Which excitation classes a density-matrix bound needs: the borylmethyl anion (H₂BCH₂⁻), (8e, 8o)

The model geometry is planar C2v, with these bond lengths in Å: B–C 1.46; C–H1, C–H2 1.10; B–H3, B–H4 1.24. Angles: H1–C–B 124°, H3–B–C 122°. H is the Coulomb Hamiltonian of 8 electrons in the 8 natural orbitals of a ¹A₁ CASSCF/def2-SVP solution, with 4 inner orbitals (3 a₁, 1 b₂) kept full. This finite model is defined by its integrals in double precision, and its lower bounds say nothing about the continuum.

Orbitals (C2v labels; main atomic weights):
1 (a₁): σ(B–C, B–H); B 2s 39%, C 2p 26%, H3/H4 1s 22%
2 (b₂): σ(B–H); H3/H4 1s 56%, B 2p 44%
3 (a₁): σ(B–C, B–H); B 2p 42%, H3/H4 1s 32%
4 (b₁): π(B–C); C 2p 62%, B 2p 37%
5 (b₁): π*(B–C); B 2p 60%, C 2p 38%
6 (a₁): σ*(B–C, B–H); B 2s 54%, H3/H4 1s 32%
7 (b₂): σ*(B–H); B 2p 47%, H3/H4 1s 40%, non-valence 11%
8 (a₁): σ*(B–C); B 2p 49%, C 2s 19%

The determinant Φ with occupations |22220000⟩ lies at −64.7762 hartree. E is H's lowest singlet eigenvalue, in millihartree (mEh) from there, and −E will be called the correlation energy. If operators are sorted by whether each index is filled or empty in Φ, which classes tighten the lower bound?

Energy bounds are rounded outwards (lower ones down, upper ones up). The gaps and percentages that follow come from the printed numbers.

⟨H⟩ is linear in the one- and two-electron density matrices (the moments), so its minimum under conditions that every state obeys is a lower bound, here certified in interval arithmetic. The minimizing moments are called the optimum. With annihilators a, occupations n = a†a and their total N, ⟨B†B⟩ ≥ 0 for any linear combination B of monomials aa (D), a†a† (Q) or a†a (G). For aaa (T1) or a†aa (T2), the three-electron terms cancel in ⟨B†B + BB†⟩ ≥ 0. The moments are spin-invariant, and obey the sum rules ⟨X(N − 8)⟩ = ⟨XS_z⟩ = 0 for X = 1 or a†a.

Full CI (492 ¹A₁ functions) gives a state Ψ with the leading weights |22220000⟩ 0.943, |22202000⟩ 0.023, |22111001⟩ 0.0042, |21120110⟩ 0.0037, |12211100⟩ 0.0034, |20220020⟩ 0.0030 and occupations 1.984, 1.980, 1.980, 1.940, 0.060, 0.023, 0.017, 0.016. Ψ proves E ≤ −74.1423 and is numerically exact, so a lower bound's gap to that is its own slack. DQG gives E ≥ −84.73 in 0.3 s, a gap of 10.5877 mEh, or 14% of the correlation energy.

Write o for an annihilator on the filled orbitals 1, 2, 3 and 4, and v for one on the empty 5, 6, 7 and 8. The column Φ has ⟨B†B⟩, or ⟨B†B + BB†⟩, in Φ for a monomial B on distinct spin orbitals. Moments are uncertified. Barring one class of monomials from the B of DQG gives:
class | monomials | Φ | E ≥ without it | factor on the gap
oo (D) | C(8,2) = 28 | 1 | −87.28 | ×1.24
ov (D) | 8×8 = 64 | 0 | −85.58 | ×1.08
vv (D) | C(8,2) = 28 | 0 | −87.35 | ×1.25
o†o† (Q) | C(8,2) = 28 | 0 | −87.46 | ×1.26
o†v† (Q) | 8×8 = 64 | 0 | −85.40 | ×1.06
v†v† (Q) | C(8,2) = 28 | 1 | −87.43 | ×1.26
o†o (G) | 8×8 = 64 | 0 | −114.6 | ×3.82
o†v (G) | 8×8 = 64 | 0 | −255.5 | ×17.1
v†o (G) | 8×8 = 64 | 1 | −255.3 | ×17.1
v†v (G) | 8×8 = 64 | 0 | −117.7 | ×4.11

Without vv, the optimum violates D, for example on orbitals 4 [π(B–C)], 5 [π*(B–C)] and 6 [σ*(B–C, B–H)]. Take B₁ = a₄↓a₄↑, B₂ = a₅↓a₅↑ and B₃ = a₆↓a₆↑.
rounded mean of | Ψ | optimum
B₁†B₁ = n₄↑n₄↓ | 0.965 | 0.961
B₂†B₂ = n₅↑n₅↓ | 0.025 | 0.030
B₃†B₃ = n₆↑n₆↓ | 0.004 | 0.003
B₁†B₂ = a†₄↑a†₄↓a₅↓a₅↑ | −0.152 | −0.163
B₁†B₃ = a†₄↑a†₄↓a₆↓a₆↑ | −0.010 | −0.026
B₂†B₃ = a†₅↑a†₅↓a₆↓a₆↑ | 0.003 | −0.005
For B = B₁ + 4B₂ + 4B₃, the last column gives ⟨B†B⟩ = 0.961 + 16×0.030 + 16×0.003 − 8×0.163 − 8×0.026 − 32×0.005 = −0.183, against 0.229 in Ψ.

Without o†o†, the optimum violates Q, for example on orbitals 2 [σ(B–H)], 4 [π(B–C)] and 5 [π*(B–C)]. Take B₁ = a†₅↑a†₅↓, B₂ = a†₄↑a†₄↓ and B₃ = a†₂↑a†₂↓.
rounded mean of | Ψ | optimum
B₁†B₁ = (1−n₅↑)(1−n₅↓) = 1 − n₅↑ − n₅↓ + n₅↑n₅↓ | 0.964 | 0.963
B₂†B₂ = (1−n₄↑)(1−n₄↓) = 1 − n₄↑ − n₄↓ + n₄↑n₄↓ | 0.024 | 0.026
B₃†B₃ = (1−n₂↑)(1−n₂↓) = 1 − n₂↑ − n₂↓ + n₂↑n₂↓ | 0.006 | 0.006
B₁†B₂ = a₅↓a₅↑a†₄↑a†₄↓ = a†₄↑a†₄↓a₅↓a₅↑ | −0.152 | −0.157
B₁†B₃ = a₅↓a₅↑a†₂↑a†₂↓ = a†₂↑a†₂↓a₅↓a₅↑ | −0.004 | −0.033
B₂†B₃ = a₄↓a₄↑a†₂↑a†₂↓ = a†₂↑a†₂↓a₄↓a₄↑ | 0.001 | −0.015
For B = B₁ + 4B₂ + 4B₃, the last column gives ⟨B†B⟩ = 0.963 + 16×0.026 + 16×0.006 − 8×0.157 − 8×0.033 − 32×0.015 = −0.525, against 0.228 in Ψ.

Without o†v, the optimum violates G, for example on orbitals 3 [σ(B–C, B–H)], 4 [π(B–C)], 5 [π*(B–C)] and 8 [σ*(B–C)]. Take B₁ = a†₅↑a₄↑, B₂ = a†₄↓a₅↓ and B₃ = a†₃↑a₈↑.
rounded mean of | Ψ | optimum
B₁†B₁ = n₄↑(1−n₅↑) = n₄↑ − n₄↑n₅↑ | 0.969 | 0.955
B₂†B₂ = (1−n₄↓)n₅↓ = n₅↓ − n₄↓n₅↓ | 0.029 | 0.045
B₃†B₃ = (1−n₃↑)n₈↑ = n₈↑ − n₃↑n₈↑ | 0.005 | 0.040
B₁†B₂ = a†₄↑a₅↑a†₄↓a₅↓ = a†₄↑a†₄↓a₅↓a₅↑ | −0.152 | −0.204
B₁†B₃ = a†₄↑a₅↑a†₃↑a₈↑ = −a†₃↑a†₄↑a₈↑a₅↑ | 0.023 | 0.198
B₂†B₃ = a†₅↓a₄↓a†₃↑a₈↑ = −a†₃↑a†₅↓a₈↑a₄↓ | −0.005 | 0.000
For B = B₁ + 2B₂ − 2B₃, the last column gives ⟨B†B⟩ = 0.955 + 4×0.045 + 4×0.040 − 4×0.204 − 4×0.198 − 8×0.000 = −0.313, against 0.445 in Ψ.

Now add one three-index class to DQG. An eigenvalue is the least value of a condition's mean square over B with coefficients of norm 1, here at the DQG optimum (– if above −10⁻⁵).
class | monomials | Φ | eigenvalue | E ≥ | gap closed
ooo (T1) | C(8,3) = 56 | 1 | – | −84.73 | 0%
oov (T1) | C(8,2)×8 = 224 | 0 | −0.0047 | −81.11 | 34%
ovv (T1) | 8×C(8,2) = 224 | 0 | −0.0053 | −81.20 | 33%
vvv (T1) | C(8,3) = 56 | 1 | – | −84.73 | 0%
o†oo (T2) | 8×C(8,2) = 224 | 0 | −0.0042 | −84.30 | 4.1%
o†ov (T2) | 8×8×8 = 512 | 0 | −0.0054 | −80.97 | 36%
o†vv (T2) | 8×C(8,2) = 224 | 1 | – | −84.73 | 0%
v†oo (T2) | 8×C(8,2) = 224 | 1 | – | −84.73 | 0%
v†ov (T2) | 8×8×8 = 512 | 0 | −0.0038 | −81.27 | 33%
v†vv (T2) | 8×C(8,2) = 224 | 0 | −0.0026 | −84.60 | 1.2%

Within o†ov, the DQG optimum violates T2, for example on orbitals 1 [σ(B–C, B–H)], 4 [π(B–C)] and 7 [σ*(B–H)]. For B = a†₄↓a₇↑a₁↑ (braces are anticommutators), {B†, B} = n₁↑(1−n₄↓)n₇↑ + (1−n₁↑)n₄↓(1−n₇↑) = n₄↓ − n₁↑n₄↓ + n₁↑n₇↑ − n₄↓n₇↑ has the mean 0.0045 in Ψ, but −0.0017 in that optimum. Alone, this inequality gains next to nothing.

Two classes in the same B also bring their cross terms. The best six of the 21 pairs within T1 or T2:
pair | their separate shares | E ≥ | gap closed
oov with vvv | 34% and 0% | −78.36 | 60%
o†vv with v†ov | 0% and 33% | −78.78 | 56%
ovv with ooo | 33% and 0% | −78.82 | 56%
o†ov with v†vv | 36% and 1.2% | −78.88 | 55%
o†ov with v†ov | 36% and 33% | −78.99 | 54%
o†oo with v†ov | 4.1% and 33% | −79.00 | 54%

Across oov and vvv, the DQG optimum violates T1, for example on orbitals 2 [σ(B–H)], 6 [σ*(B–C, B–H)] and 7 [σ*(B–H)]. Take B₁ = a₇↑a₆↓a₆↑ and B₂ = a₇↑a₂↓a₂↑.
rounded mean of | Ψ | DQG
{B₁†, B₁} = n₆↑n₆↓n₇↑ + (1−n₆↑)(1−n₆↓)(1−n₇↑) = 1 − n₆↑ − n₆↓ − n₇↑ + n₆↑n₆↓ + n₆↑n₇↑ + n₆↓n₇↑ | 0.9764 | 0.9798
{B₂†, B₂} = n₂↑n₂↓n₇↑ + (1−n₂↑)(1−n₂↓)(1−n₇↑) | 0.0033 | 0.0020
{B₁†, B₂} = [n₇↑ + (1−n₇↑)]a†₆↑a†₆↓a₂↓a₂↑ = a†₆↑a†₆↓a₂↓a₂↑ | −0.0422 | −0.0518
In the last column the cross term's size exceeds the Cauchy–Schwarz limit √(0.9798×0.0020) = 0.0443. For B = B₁ + 15B₂, ⟨B†B + BB†⟩ = 0.9798 + 225×0.0020 − 30×0.0518 = −0.1242, against 0.4529 in Ψ. Alone, this 2×2 block gains next to nothing.

Across o†vv and v†ov, the DQG optimum violates T2, for example on orbitals 1 [σ(B–C, B–H)], 4 [π(B–C)], 5 [π*(B–C)], 6 [σ*(B–C, B–H)] and 7 [σ*(B–H)]. Take B₁ = a†₄↓a₇↑a₅↑, B₂ = a†₇↓a₆↑a₁↑ and B₃ = a†₆↓a₇↑a₁↑, with {B₁†, B₂} = 0.
rounded mean of | Ψ | DQG
{B₁†, B₁} = (1−n₄↓)n₅↑n₇↑ + n₄↓(1−n₅↑)(1−n₇↑) = n₄↓ − n₄↓n₅↑ − n₄↓n₇↑ + n₅↑n₇↑ | 0.9574 | 0.9547
{B₂†, B₂} = n₁↑n₆↑(1−n₇↓) + (1−n₁↑)(1−n₆↑)n₇↓ | 0.0055 | 0.0066
{B₃†, B₃} = n₁↑(1−n₆↓)n₇↑ + (1−n₁↑)n₆↓(1−n₇↑) | 0.0065 | 0.0023
{B₁†, B₃} = −[n₇↑ + (1−n₇↑)]a†₅↑a†₆↓a₄↓a₁↑ = −a†₅↑a†₆↓a₄↓a₁↑ | 0.0236 | 0.0472
{B₂†, B₃} = −[n₁↑ + (1−n₁↑)]a†₆↑a†₆↓a₇↓a₇↑ = −a†₆↑a†₆↓a₇↓a₇↑ | −0.0037 | −0.0039
For B = B₁ − 6B₂ − 13B₃, the last column gives ⟨B†B + BB†⟩ = 0.9547 + 36×0.0066 + 169×0.0023 − 26×0.0472 − 156×0.0039 = −0.2546, against 1.0631 in Ψ. Alone, this 3×3 block gives E ≥ −84.66, closing 0.7% of the gap.

From the best pair, classes are added according to the eigenvalue that they expose at the last optimum.
added | eigenvalue | spin-adapted operators | E ≥ | gap over −E | DQG gap closed | seconds
oov, vvv | −0.0067 | 112 | −78.36 | 5.7% | 60% | 0.4
ovv | −0.0030 | 200 | −76.92 | 3.7% | 74% | 0.6
ooo | −0.00077 | 224 | −76.39 | 3.0% | 79% | 0.6
o†ov | −0.00038 | 416 | −76.33 | 3.0% | 79% | 0.9
v†oo | −0.00042 | 504 | −76.119 | 2.7% | 81% | 0.9
v†vv | −0.00047 | 592 | −75.422 | 1.7% | 88% | 1.3
v†ov | −0.00024 | 784 | −75.019 | 1.2% | 92% | 2.2
o†oo | −0.00023 | 872 | −74.596 | 0.61% | 96% | 2.9
o†vv | −0.00009 | 960 | −74.3166 | 0.24% | 98% | 3.5

With 12% of the operators, oov and vvv bring 61% of what all of T1 and T2 bring.